Ground-state bootstrap of a Fermi–Pasta–Ulam–Tsingou chain with fixed ends

On the whole of ℝ³, with ħ = 1, H = ½(p_x² + p_y² + p_z²) + V and
  V = [x² + (y − x)² + (z − y)² + z²] + 0.5[x⁴ + (y − x)⁴ + (z − y)⁴ + z⁴] + 0.5x².
Bound the ground energy E₀ on both sides.

Bounds, including derived ones, are rounded outwards (lower ones down, upper ones up). Widths and growth factors come from the printed numbers, and keep two significant digits.

Expanded, V = x⁴ − 2x³y + 3x²y² − 2xy³ + y⁴ − 2y³z + 3y²z² − 2yz³ + z⁴ + 2.5x² − 2xy + 2y² − 2yz + 2z². The ground state is invariant under (x, y, z) → (−x, −y, −z). The partial derivatives of V are
  V_x = 4x³ − 6x²y + 6xy² − 2y³ + 5x − 2y
  V_y = −2x³ + 6x²y − 6xy² + 4y³ − 6y²z + 6yz² − 2z³ − 2x + 4y − 2z
  V_z = −2y³ + 6y²z − 6yz² + 4z³ − 2y + 4z
Stationarity, ⟨[H, O]⟩ = 0, gives
  O = xp_x: ⟨p_x²⟩ = 4⟨x⁴⟩ − 6⟨x³y⟩ + 6⟨x²y²⟩ − 2⟨xy³⟩ + 5⟨x²⟩ − 2⟨xy⟩
  O = yp_y: ⟨p_y²⟩ = −2⟨x³y⟩ + 6⟨x²y²⟩ − 6⟨xy³⟩ + 4⟨y⁴⟩ − 6⟨y³z⟩ + 6⟨y²z²⟩ − 2⟨yz³⟩ − 2⟨xy⟩ + 4⟨y²⟩ − 2⟨yz⟩
  O = zp_z: ⟨p_z²⟩ = −2⟨y³z⟩ + 6⟨y²z²⟩ − 6⟨yz³⟩ + 4⟨z⁴⟩ − 2⟨yz⟩ + 4⟨z²⟩
  O = xp_y − yp_x: −2⟨x⁴⟩ + 2⟨x³y⟩ − 2⟨xy³⟩ − 6⟨xy²z⟩ + 6⟨xyz²⟩ − 2⟨xz³⟩ + 2⟨y⁴⟩ − 2⟨x²⟩ − ⟨xy⟩ − 2⟨xz⟩ + 2⟨y²⟩ = 0
  O = xp_z − zp_x: −4⟨x³z⟩ + 6⟨x²yz⟩ − 2⟨xy³⟩ − 6⟨xyz²⟩ + 4⟨xz³⟩ + 2⟨y³z⟩ − 2⟨xy⟩ − ⟨xz⟩ + 2⟨yz⟩ = 0
So E₀ = ⟨ε⟩, with ε = 3x⁴ − 6x³y + 9x²y² − 6xy³ + 3y⁴ − 6y³z + 9y²z² − 6yz³ + 3z⁴ + 5x² − 4xy + 4y² − 4yz + 4z².

Every state has ⟨O†O⟩ ≥ 0, and the ground state also has ⟨O†[H, O]⟩ ≥ 0, as O cannot lower its energy. For O = ∂_x + W, with a polynomial W, these are ⟨P⟩ ≥ 0 and ⟨N⟩ ≥ 0, where
  P = xV_x + W² − W_x, N = ½V_xx − 2WV_x + 0.5|∇W|², and likewise in the other variables.

From below:
  O = ∂_x + 2.4x − 0.6y − 0.1z: P₁ = 4x⁴ − 6x³y + 6x²y² − 2xy³ + 10.76x² − 4.88xy − 0.48xz + 0.36y² + 0.12yz + 0.01z² − 2.4
  O = ∂_y − 0.6x + 2.1y − 0.6z: P₂ = −2x³y + 6x²y² − 6xy³ + 4y⁴ − 6y³z + 6y²z² − 2yz³ + 0.36x² − 4.52xy + 0.72xz + 8.41y² − 4.52yz + 0.36z² − 2.1
  O = ∂_z − 0.1x − 0.6y + 2.2z: P₃ = −2y³z + 6y²z² − 6yz³ + 4z⁴ + 0.01x² + 0.12xy − 0.44xz + 0.36y² − 4.64yz + 8.84z² − 2.2
  ε − 0.5P₁ − 0.5P₂ − 0.5P₃ = x⁴ − 2x³y + 3x²y² − 2xy³ + y⁴ − 2y³z + 3y²z² − 2yz³ + z⁴ − 0.565x² + 0.64xy + 0.1xz − 0.565y² + 0.52yz − 0.605z² + 3.35
This equals 3.13 + vᵀGv, where the positive pivots of G's Gaussian elimination show that it is a sum of squares:
  v = (z², yz, y², xz, xy, x², 1), G = [1, −1, 0.5, 0, 0, −0.1, −0.3025; −1, 2, −1, 0, 0, 0.1, 0.26; 0.5, −1, 1, 0, −1, 0.4, −0.2825; 0, 0, 0, 0.2, −0.1, 0, 0.05; 0, 0, −1, −0.1, 2.2, −1, 0.32; −0.1, 0.1, 0.4, 0, −1, 1, −0.2825; −0.3025, 0.26, −0.2825, 0.05, 0.32, −0.2825, 0.22], pivots ≈ 1.0, 1.0, 0.50, 0.20, 0.15, 0.52, 0.014
Hence E₀ ≥ 3.13.

From above:
  O = ∂_x + 3.1x − 0.1y − 0.1z: N₄ = −24.8x⁴ + 38x³y + 0.8x³z − 38.4x²y² − 1.2x²yz + 13.6xy³ + 1.2xy²z − 0.4y⁴ − 0.4y³z − 25x² + 7.4xy + xz + 2.6y² − 0.4yz + 7.315
  O = ∂_y − 0.1x + 3y − 0.1z: N₅ = −0.4x⁴ + 13.2x³y − 0.4x³z − 37.2x²y² + 1.2x²yz + 36.8xy³ − 2.4xy²z + 1.2xyz² − 0.4xz³ − 24y⁴ + 36.8y³z − 37.2y²z² + 13.2yz³ − 0.4z⁴ + 2.6x² + 6.8xy − 0.8xz − 18y² + 6.8yz + 2.6z² + 6.51
  O = ∂_z − 0.1x − 0.1y + 2.9z: N₆ = −0.4xy³ + 1.2xy²z − 1.2xyz² + 0.8xz³ − 0.4y⁴ + 12.8y³z − 36y²z² + 35.6yz³ − 23.2z⁴ − 0.4xy + 0.8xz + 2.6y² + 6.4yz − 17.2z² + 6.215
  −ε − 0.18N₄ − 0.2N₅ − 0.2N₆ = 1.544x⁴ − 3.48x³y − 0.064x³z + 5.352x²y² − 0.024x²yz − 3.728xy³ + 0.024xy²z − 0.08xz³ + 1.952y⁴ − 3.848y³z + 5.64y²z² − 3.76yz³ + 1.72z⁴ − 1.02x² + 1.388xy − 0.18xz − 1.388y² + 1.432yz − 1.08z² − 3.8617
This equals −4.3 + vᵀGv:
  v = (z², yz, y², xz, xy, x², 1), G = [1.72, −1.88, 0.86, −0.04, 0.1, −0.17, −0.54; −1.88, 3.92, −1.924, −0.1, −0.1, 0.09, 0.716; 0.86, −1.924, 1.952, 0.112, −1.864, 0.82, −0.694; −0.04, −0.1, 0.112, 0.34, −0.102, −0.032, −0.09; 0.1, −0.1, −1.864, −0.102, 3.712, −1.74, 0.694; −0.17, 0.09, 0.82, −0.032, −1.74, 1.544, −0.51; −0.54, 0.716, −0.694, −0.09, 0.694, −0.51, 0.4383], pivots ≈ 1.7, 1.9, 1.0, 0.32, 0.072, 0.63, 0.018
Hence E₀ ≤ 4.3.

Give weight 1 to x, y and z and weight 2 to each momentum. Both conditions, for all O up to a total weight, and stationarity, for products of two such O, form a semidefinite program in the moments. Its least and greatest ⟨H⟩ bound E₀, and its duals are checked exactly. The width between the bounds is relative to the zero-point energy, E₀ − min V ≈ 3.50.

constraints | free moments | lower | upper | width | seconds
⟨V⟩ with position moments only | 21 | 0 | none | — | 0.03
weight 2, without ⟨O†[H, O]⟩ ≥ 0 | 18 | 3.19 | none | — | 0.03
weight 2 (13 operators) | 18 | 3.19 | 3.97 | 0.22 | 0.05
weight 3 (32 operators) | 52 | 3.50228 | 3.518 | 0.0045 | 0.3
weight 4 (71 operators) | 109 | 3.5030827 | 3.503153 | 2.0×10⁻⁵ | 3
weight 5 (140 operators) | 225 | 3.50308502 | 3.50308507 | 1.4×10⁻⁸ | 37

Trial states give E₀ ≤ 3.732 (Hartree product) and E₀ ≤ 3.50308504 (24 oscillator states a variable). The bootstrap's upper bound passes the first at weight 3.

With constraints left out at weight 3, each bound's distance from the opposite end of the best interval, [3.50308502, 3.50308504], grows by the factor in brackets:

restriction | lower | upper
momenta appear in no product | 3.4993 (×4.7) | 3.85 (×23)
no O above weight 2 mixes variables | 3.39 (×140) | 3.65 (×9.9)
no O of weight 3 acts on x | 3.414 (×110) | 3.67 (×11)
no O of weight 3 acts on y | 3.36 (×180) | 3.72 (×15)
no O of weight 3 acts on z | 3.39 (×140) | 3.70 (×13)

The same constraints bound other means. The further columns are uncertified.

mean of | certified at weight 3 | a loose optimum at weight 2, without ⟨O†[H, O]⟩ ≥ 0 | Hartree product state
x² | [0.2019, 0.2038] | 0.2285 | 0.18
y² | [0.2367, 0.2402] | 0.28 | 0.17
z² | [0.2184, 0.2211] | 0.25 | 0.19
xy | [0.0660, 0.0681] | 0.074 | 0 within 10⁻⁴
yz | [0.0728, 0.0754] | 0.084 | 0 within 10⁻⁴
xz | [0.0275, 0.0293] | 0.031 | 0 within 10⁻⁴
x⁴ | [0.1194, 0.1238] | 0.05402 | 0.090
p_x² | [1.3614, 1.3687] | 1.20 | 1.42

The loose optimum has ⟨x⁴⟩/⟨x²⟩² = 1.03, while the true ratio is in [2.87, 3.04]. The covariance of x and y is in [0.0660, 0.0681], so they are correlated. The variance of x is at least 0.201, so the dipole sum rule makes its polarizability at least 4 × 0.201² ≥ 0.161.